Vibrational levels v = 0 to 3 of ²⁰²Hg³⁵Cl

The ²Σ⁺ state of ²⁰²Hg³⁵Cl, not rotating and with electron spin ignored, is modelled in cm⁻¹ on the whole line by

H = −2.042 d²/dx² + V, V = 7110y² + 500y³ − 100y⁴ − 200y⁵, y = 1 − e⁻ˣ < 1.

Here x = 1.9(r − 2.455) for a bond length r in Å, and the reduced mass 29.808 u gives the kinetic coefficient K = 2.042. V was fitted to B3LYP/def2-TZVPP energies from 2.22 to 2.87 Å (rms error 0.6 cm⁻¹ about its unrounded minimum) and made to keep a single well outside that range; the rounded numbers define H.

Enclose the eigenvalues E₀ < … < E₃. Could a single Morse curve have these 4 levels? All claims are about this model, not about experiment.

Bounds, including derived ones and any figure marked "at least", are rounded outwards (lower ones down, upper ones up). Unless stated otherwise, widths and differences come from the printed numbers.

A lower bound on E₃ from a trial function needs one on E₄ first. The Morse curve M = 6800(y + 0.008)² − 9 lies under V, since V − M ≈ 8.565 − 108.8y + 310y² + 500y³ − 100y⁴ − 200y⁵ is never negative for y ≤ 1 (Sturm's theorem). Its levels, 237.5597(v + ½) − 2.042(v + ½)² − 9, are lower bounds by the min–max principle: E₀ ≥ 109.2, E₁ ≥ 342.7, E₂ ≥ 572.1, E₃ ≥ 797.4 and E₄ ≥ 1018.6.

As trial functions take φ_v = exp(−(58.64 − v)x − 59e⁻ˣ) L_v^(117.28 − 2v)(118e⁻ˣ), with L a Laguerre polynomial. They are the eigenfunctions of a Morse curve close to 7108.2(y + 0.00237)², and their mean energies ε and variances σ² are rational. Kato's inequalities, ε − σ²/(β − ε) ≤ E_v ≤ ε + σ²/(ε − α) for E_(v−1) ≤ α < ε < β ≤ E_(v+1), pass each level's best bound so far to its neighbour. Going down, the first step is 820.2360 − 21.54/(1018.6 − 820.2360) for E₃. Going up from E₀ ≤ 120.009, the first step is 357.1897 + 8.516/237.1807 for E₁.

v | ε | σ² | lower | upper
0 | 120.0082 | 4.695 | 119.988 | 120.009
1 | 357.1897 | 8.516 | 357.153 | 357.226
2 | 590.6053 | 9.476 | 590.563 | 590.646
3 | 820.2360 | 21.54 | 820.127 | 820.330

Lehmann's method uses all functions at once: if (H − λ)(H − 1018.6) is negative on a j-dimensional space, at least j levels lie between λ and 1018.6, and as at most 4 lie below that, E_(4−j) > λ. Take exp(−(55.64 + k)x − 59e⁻ˣ) for k = 0, …, N − 1, which span φ₀ to φ₃ at N = 4. With Ritz values from above, the widths, in parts per million of the fundamental (237.2 cm⁻¹), are as follows. The first row is the table above, and the others are taken before rounding. Only the first row's time includes optimizing the exponents.

functions | E₀ | E₁ | E₂ | E₃ | time
one each | 89 | 310 | 350 | 860 | 400 ms
N = 4 | 1.2 | 20 | 78 | 440 | 5 ms
N = 8 | <0.001 | <0.001 | 0.0064 | 0.17 | 9 ms
N = 12 | <0.001 | <0.001 | <0.001 | <0.001 | 10 ms

Combining the same 4 functions divides the width by 74 for E₀, and by 2.0 for E₃. For v = 1, ε is provably below E_v (by 0.0053), so the mean alone would have been a false upper bound. The best of these enclosures for ²⁰²Hg³⁵Cl, rounded outwards, are:

v | E_v | E_v − 2E_(v−1) + E_(v−2)
0 | [119.99111, 119.99112] | –
1 | [357.19497, 357.19498] | –
2 | [590.59996, 590.59997] | [−3.79889, −3.79885]
3 | [820.19200, 820.19201] | [−3.81297, −3.81293]

A Morse spectrum has equal second differences, so these levels are not one. Extrapolating it from the lowest three gives 3E₂ − 3E₁ + E₀ for v = 3. That lies in [820.20605, 820.20612], and is too high by at least 0.014 cm⁻¹.

Gaps and ratios use the printed bounds unless stated. Intermediate decimals and uncertified values are each rounded from full precision.